Free energy of the three-level solid-on-solid model on the Cairo pentagonal lattice

The infinite Cairo pentagonal lattice has sites A to F in each cell (x,y). The bonds are A–B, A–C, A–E(0,−1), B–C(1,0), B–D, B–F(0,−1), C–E, D–E, D–F, E–F(−1,0) and their translates, where a bare letter means cell 0. Each site has a height h = 0 to 2, with steps gᵢⱼ = |hᵢ − hⱼ|, and eᵢ is 1 at either wall (h = 0 or 2) and 0 between them. The Boltzmann weight has a factor (1/2)^gᵢⱼ for each bond and (3/4)^eᵢ for each site. Z sums these weights on a box of N sites with free boundaries. Bound p = lim (ln Z)/N, which is −βf per site.

Bounds are rounded outwards (lower ones down, upper ones up). Gaps and percentages come from the printed numbers.

Give the states 0, 1, 2 independent probabilities (1/10, 4/5, 1/10) on A, C, D and F; (1/14, 6/7, 1/14) on B and E. By Gibbs–Bogoliubov, p is at least any state's entropy plus its mean log weight, here 0.5957 + 0.5390 ln(1/2) + (19/105) ln(3/4), so p ≥ 0.1700.

Order the sites by y, then x, then letter, and write the weight as a product of one factor W per site, which depends on that site and on a few earlier ones, its shield. Summing over the last site turns its W into a number R(shield), and so on backwards, so each site multiplies Z by between min R and max R. Moving a positive factor from some sites in one W to their translates in another leaves p unchanged, and can make R more even. Each site is numbered 0, and its shield 1, 2, … is the first k of its list, but always includes those before the semicolon, with which it interacts.
A: E(0,−1); F(0,−1), B(−1,0), F(−1,0), E(1,−1), F(1,−1)
B: A, F(0,−1); F(−1,0), E(1,−1), F(1,−1), B(−1,0)
C: A, B(−1,0); F(−1,0), B, E(−1,0), F(1,−1)
D: B; F(−1,0), C, F(1,−1), E(1,−1), E(−1,0)
E: D, C, F(−1,0); E(−1,0), B, F(1,−1)
F: D; E, B, F(1,−1), E(1,−1), F(−1,0)
Shield states are listed up to reflecting the heights.

With nothing moved, only the sites that interact with site 0 matter.
A: W = (1/2)^g₀₁ · (3/4)^e₀, so R(0) = 3/4 + 1/2 + 3/16 = 23/16, R(1) = 2×3/8 + 1 = 7/4.
B: W = (1/2)^(g₀₁ + g₀₂) · (3/4)^e₀, so R(00) = 3/4 + 1/4 + 3/64 = 67/64, R(01) = R(10) = 3/8 + 1/2 + 3/32 = 31/32, R(02) = 2×3/16 + 1/4 = 5/8, R(11) = 2×3/16 + 1 = 11/8.
C: W = (1/2)^(g₀₁ + g₀₂) · (3/4)^e₀, so R(00) = 3/4 + 1/4 + 3/64 = 67/64, R(01) = R(10) = 3/8 + 1/2 + 3/32 = 31/32, R(02) = 2×3/16 + 1/4 = 5/8, R(11) = 2×3/16 + 1 = 11/8.
D: W = (1/2)^g₀₁ · (3/4)^e₀, so R(0) = 3/4 + 1/2 + 3/16 = 23/16, R(1) = 2×3/8 + 1 = 7/4.
E: W = (1/2)^(g₀₁ + g₀₂ + g₀₃) · (3/4)^e₀, so R(000) = 3/4 + 1/8 + 3/256 = 227/256, R(001) = R(010) = R(100) = 3/8 + 1/4 + 3/128 = 83/128, R(002) = R(020) = R(022) = 3/16 + 1/8 + 3/64 = 23/64, R(011) = R(101) = R(110) = 3/16 + 1/2 + 3/64 = 47/64, R(012) = R(021) = R(102) = 2×3/32 + 1/4 = 7/16, R(111) = 2×3/32 + 1 = 19/16.
F: W = (1/2)^g₀₁ · (3/4)^e₀, so R(0) = 3/4 + 1/2 + 3/16 = 23/16, R(1) = 2×3/8 + 1 = 7/4.
Hence 23/16 × 5/8 × 5/8 × 23/16 × 23/64 × 23/16 ≤ e^(6p) ≤ 7/4 × 11/8 × 11/8 × 7/4 × 19/16 × 7/4, and −0.146 ≤ p ≤ 0.415.

At k = 1, move factors from 1 of A to 0 of E; 1 of B to 0 of A; 2 of B to 0 of F; 2 of C to 0 of B; 1 of D to 0 of B; 2 of E to 0 of C; 1 of E to 0 of D and 1 of F to 0 of D.
A: W = (1/2)^g₀₁ · (3/4)^(e₀ − e₁) · (2/3)^e₀, and R = 2×2/3 + 1/6 = 3/2 always.
B: W = (1/2)^(g₀₁ + g₀₂) · (3/4)^e₀ · (3/2)^(−2e₀ + e₁ + e₂), so R(00) = 3/4 + 9/16 + 3/64 = 87/64, R(01) = R(10) = 1/4 + 3/4 + 1/16 = 17/16, R(02) = 2×3/16 + 9/16 = 15/16, R(11) = 2×1/12 + 1 = 7/6.
C: W = (1/2)^(g₀₁ + g₀₂) · (3/4)^(2e₀) · (3/2)^e₂, so R(00) = 27/32 + 3/8 + 27/512 = 651/512, R(01) = 9/32 + 1/2 + 9/128 = 109/128, R(02) = 2×27/128 + 3/8 = 51/64, R(10) = 27/64 + 3/4 + 27/256 = 327/256, R(11) = 2×9/64 + 1 = 41/32.
D: W = (1/2)^g₀₁ · (3/4)^(3e₀) · (3/2)^e₁, so R(0) = 81/128 + 3/4 + 81/512 = 789/512, R(1) = 2×27/128 + 1 = 91/64.
E: W = (1/2)^(g₀₁ + g₀₂ + g₀₃) · (3/4)^(2e₀ − e₁ − e₂), so R(000) = 1 + 2/9 + 1/64 = 713/576, R(001) = 281/288, R(002) = R(020) = R(022) = 77/144, R(010) = R(100) = 281/384, R(011) = R(101) = 173/192, R(012) = R(102) = 2×3/32 + 1/3 = 25/48, R(021) = 25/36, R(110) = 173/256, R(111) = 73/64.
F: W = (1/2)^g₀₁ · (3/4)^(e₀ − e₁) · (2/3)^e₀, and R = 2×2/3 + 1/6 = 3/2 always.
Hence 3/2 × 15/16 × 51/64 × 91/64 × 25/48 × 3/2 ≤ e^(6p) ≤ 3/2 × 87/64 × 41/32 × 789/512 × 713/576 × 3/2, and 0.036 ≤ p ≤ 0.336.

Next, arbitrary moved factors are optimized for each side separately, the lower one by a local search. The upper bound is then the Markov entropy decomposition, which replaces the entropy per site by that of a site given its shield. Gaps are relative to Δ = p + 0.1201, the gain over uniformly random states, which is 0.332 at the midpoint of the best bounds.
k | shield states | p ≥ | p ≤ | gap/Δ | time
1 | 30 | 0.196 | 0.300 | 31% | 0.2 s
2 | 39 | 0.200 | 0.256 | 17% | 0.2 s
3 | 84 | 0.207 | 0.225 | 5.4% | 0.3 s
4 | 246 | 0.2104 | 0.2158 | 1.6% | 0.5 s
5 | 732 | 0.2114 | 0.2134 | 0.60% | 1 s
6 | 2,190 | 0.21195 | 0.21233 | 0.11% | 13 s

The Bethe approximation, 0.21119, lies 0.23% of Δ below the best lower bound. At k = 4, the upper bound is 0.415 with nothing moved, 0.3000 with one-site factors, 0.2174 with pairs and 0.2158 with triples, as with all factors.

The local distribution that attains the k = 6 upper bound has, uncertified, ⟨gᵢⱼ⟩ = 0.370 and ⟨eᵢ⟩ = 0.288, against 0.323 and 0.181 in the product state. With the weight (3/4)^(eᵢ) changed to w^(eᵢ), the bounds on p are these.
w | product state ≥ | k = 4 ≥ | k = 4 ≤
2/5 | 0.086 | 0.09674 | 0.09704
3/5 | 0.133 | 0.1578 | 0.1598
2/3 | 0.149 | 0.1804 | 0.1836
3/4 | 0.170 | 0.2104 | 0.2158
4/5 | 0.182 | 0.2292 | 0.2363
5/6 | 0.191 | 0.2420 | 0.2506
10/11 | 0.210 | 0.272 | 0.285